Positive operators on three qubits: is AB + BA ≥ 0?

X, Y, Z are Pauli matrices, and a string is a product of them. Show that A and B are nonnegative, and decide whether AB + BA ≥ 0, as it would be for numbers.
  (a) A = 7 + 2X₁ + 4Z₁X₂ − 2Y₁Y₂; B = 5 + 2Z₁Z₂ − 3X₁X₃
  (b) A = 6 + X₁ + 2Z₁X₂ − 3Y₁Y₂; B = 4 + 3Z₁Z₂ + X₁X₃
  (c) A = 3 + X₁ + Z₁X₂ − Y₁Y₂; B = 3 + Z₁Z₂ − 2X₁X₃
  (d) A = 8 + 3X₁ + 4Z₁X₂ + 2Y₁Y₂; B = 3 − Z₁Z₂ − 2X₁X₃

Bounds are rounded outwards (lower ones down, upper ones up).

(a) A sum Σ aP of mutually anticommuting strings squares to Σ a², so it is at least −√(Σ a²). Splitting the terms into such groups,
  2X₁ + 4Z₁X₂ ≥ −√(4 + 16) = −2√5
  −2Y₁Y₂ ≥ −2
and A ≥ 5 − 2√5 ≥ 0.52. Likewise
  2Z₁Z₂ − 3X₁X₃ ≥ −√(4 + 9) = −√13
and B ≥ 5 − √13 ≥ 1.39. If A and B commuted, that would settle it. But AB − BA = −8iY₁Z₂ − 16iY₂ − 24iY₁X₂X₃ − 12iZ₁Y₂X₃.

Anticommuting pairs drop out of the symmetric product: AB + BA = 70 − 12X₃ + 20X₁ + 40Z₁X₂ + 8X₁X₂ − 20Y₁Y₂ + 28Z₁Z₂ − 42X₁X₃. The question is whether M = AB + BA = 70 + 2H is nonnegative, where H = −6X₃ + 10X₁ + 20Z₁X₂ + 4X₁X₂ − 10Y₁Y₂ + 14Z₁Z₂ − 21X₁X₃.

Take the state (unnormalized, with Z = 1 on ↑):
  3|↑↑↑⟩ + 3|↑↑↓⟩ − 6|↑↓↑⟩ − 6|↑↓↓⟩ − 4|↓↑↑⟩ − 4|↓↑↓⟩ − 4|↓↓↑⟩ − 4|↓↓↓⟩ on sites 1, 2 and 3, with ⟨X₁⟩ = ⟨X₁X₂⟩ = ⟨X₁X₃⟩ = 24/77, ⟨X₃⟩ = 1, ⟨Y₁Y₂⟩ = 72/77, ⟨Z₁X₂⟩ = −68/77, ⟨Z₁Z₂⟩ = −27/77
This gives ⟨H⟩ = −6 + 10·(24/77) + 20·(−68/77) + 4·(24/77) − 10·(72/77) + 14·(−27/77) − 21·(24/77) = −3088/77 ≤ −40.1038. Then ⟨M⟩ = 70 + 2·(−3088/77) = −786/77 ≤ −10.2077, so the inequality is false. M's least eigenvalue (uncertified) is about −10.342.

(b) Grouping the terms,
  X₁ − 3Y₁Y₂ ≥ −√(1 + 9) = −√10
  2Z₁X₂ ≥ −2
and A ≥ 4 − √10 ≥ 0.83. Likewise
  3Z₁Z₂ + X₁X₃ ≥ −√(9 + 1) = −√10
and B ≥ 4 − √10 ≥ 0.83. But AB − BA = −6iY₁Z₂ − 12iY₂ + 4iY₁X₂X₃ + 6iZ₁Y₂X₃.

Now AB + BA = 48 + 2X₃ + 8X₁ + 16Z₁X₂ + 18X₁X₂ − 24Y₁Y₂ + 36Z₁Z₂ + 12X₁X₃. The question is whether M = AB + BA = 48 + 2H is nonnegative, where H = X₃ + 4X₁ + 8Z₁X₂ + 9X₁X₂ − 12Y₁Y₂ + 18Z₁Z₂ + 6X₁X₃.

Take these blocks side by side:
  2|↑↑⟩ − 6|↑↓⟩ − 5|↓↑⟩ − 2|↓↓⟩ on sites 1 and 2, with ⟨X₁⟩ = 4/69, ⟨X₁X₂⟩ = 52/69, ⟨Y₁Y₂⟩ = 68/69, ⟨Z₁X₂⟩ = −44/69, ⟨Z₁Z₂⟩ = −53/69
  |↑⟩ − |↓⟩ on site 3, with ⟨X₃⟩ = −1
A term's mean is the product of its parts' means in the blocks. This gives ⟨H⟩ = −1 + 4·(4/69) + 8·(−44/69) + 9·(52/69) − 12·(68/69) + 18·(−53/69) + 6·(4/69)·(−1) = −577/23 ≤ −25.0869. Then ⟨M⟩ = 48 + 2·(−577/23) = −50/23 ≤ −2.1739, so the inequality is false. M's least eigenvalue is about −2.297.

(c) Grouping the terms,
  X₁ + Z₁X₂ ≥ −√(1 + 1) = −√2
  −Y₁Y₂ ≥ −1
and A ≥ 2 − √2 ≥ 0.58. Likewise
  Z₁Z₂ − 2X₁X₃ ≥ −√(1 + 4) = −√5
and B ≥ 3 − √5 ≥ 0.76. But AB − BA = −2iY₁Z₂ − 2iY₂ − 4iY₁X₂X₃ − 4iZ₁Y₂X₃.

Now AB + BA = 18 − 4X₃ + 6X₁ + 6Z₁X₂ + 2X₁X₂ − 6Y₁Y₂ + 6Z₁Z₂ − 12X₁X₃. The question is whether M = AB + BA = 18 + 2H is nonnegative, where H = −2X₃ + 3X₁ + 3Z₁X₂ + X₁X₂ − 3Y₁Y₂ + 3Z₁Z₂ − 6X₁X₃.

Take the state:
  |↑↑↑⟩ + |↑↑↓⟩ − 3|↑↓↑⟩ − 3|↑↓↓⟩ − 2|↓↑↑⟩ − 2|↓↑↓⟩ − 2|↓↓↑⟩ − 2|↓↓↓⟩ on sites 1, 2 and 3, with ⟨X₁⟩ = ⟨X₁X₂⟩ = ⟨X₁X₃⟩ = 4/9, ⟨X₃⟩ = 1, ⟨Y₁Y₂⟩ = 8/9, ⟨Z₁X₂⟩ = −7/9, ⟨Z₁Z₂⟩ = −4/9
This gives ⟨H⟩ = −2 + 3·(4/9) + 3·(−7/9) + 4/9 − 3·(8/9) + 3·(−4/9) − 6·(4/9) = −83/9 ≤ −9.2222. Then ⟨M⟩ = 18 + 2·(−83/9) = −4/9 ≤ −0.4444, so the inequality is false. M's least eigenvalue is about −0.468.

(d) Grouping the terms,
  3X₁ + 4Z₁X₂ ≥ −√(9 + 16) = −5
  2Y₁Y₂ ≥ −2
and A ≥ 1. Likewise
  −Z₁Z₂ − 2X₁X₃ ≥ −√(1 + 4) = −√5
and B ≥ 3 − √5 ≥ 0.76. But AB − BA = 6iY₁Z₂ + 8iY₂ − 16iY₁X₂X₃ + 8iZ₁Y₂X₃.

Now AB + BA = 48 − 12X₃ + 18X₁ + 24Z₁X₂ + 4X₁X₂ + 12Y₁Y₂ − 16Z₁Z₂ − 32X₁X₃. The question is whether M = AB + BA = 48 + 2H is nonnegative, where H = −6X₃ + 9X₁ + 12Z₁X₂ + 2X₁X₂ + 6Y₁Y₂ − 8Z₁Z₂ − 16X₁X₃.

Take the state:
  4|↑↑↑⟩ + 4|↑↑↓⟩ − 2|↑↓↑⟩ − 2|↑↓↓⟩ + 3|↓↑↑⟩ + 3|↓↑↓⟩ + 3|↓↓↑⟩ + 3|↓↓↓⟩ on sites 1, 2 and 3, with ⟨X₁⟩ = ⟨X₁X₂⟩ = ⟨X₁X₃⟩ = ⟨Z₁Z₂⟩ = 6/19, ⟨X₃⟩ = 1, ⟨Y₁Y₂⟩ = −18/19, ⟨Z₁X₂⟩ = −17/19
This gives ⟨H⟩ = −6 + 9·(6/19) + 12·(−17/19) + 2·(6/19) + 6·(−18/19) − 8·(6/19) − 16·(6/19) = −504/19 ≤ −26.5263. Then ⟨M⟩ = 48 + 2·(−504/19) = −96/19 ≤ −5.0526, so the inequality is false. M's least eigenvalue is about −5.252.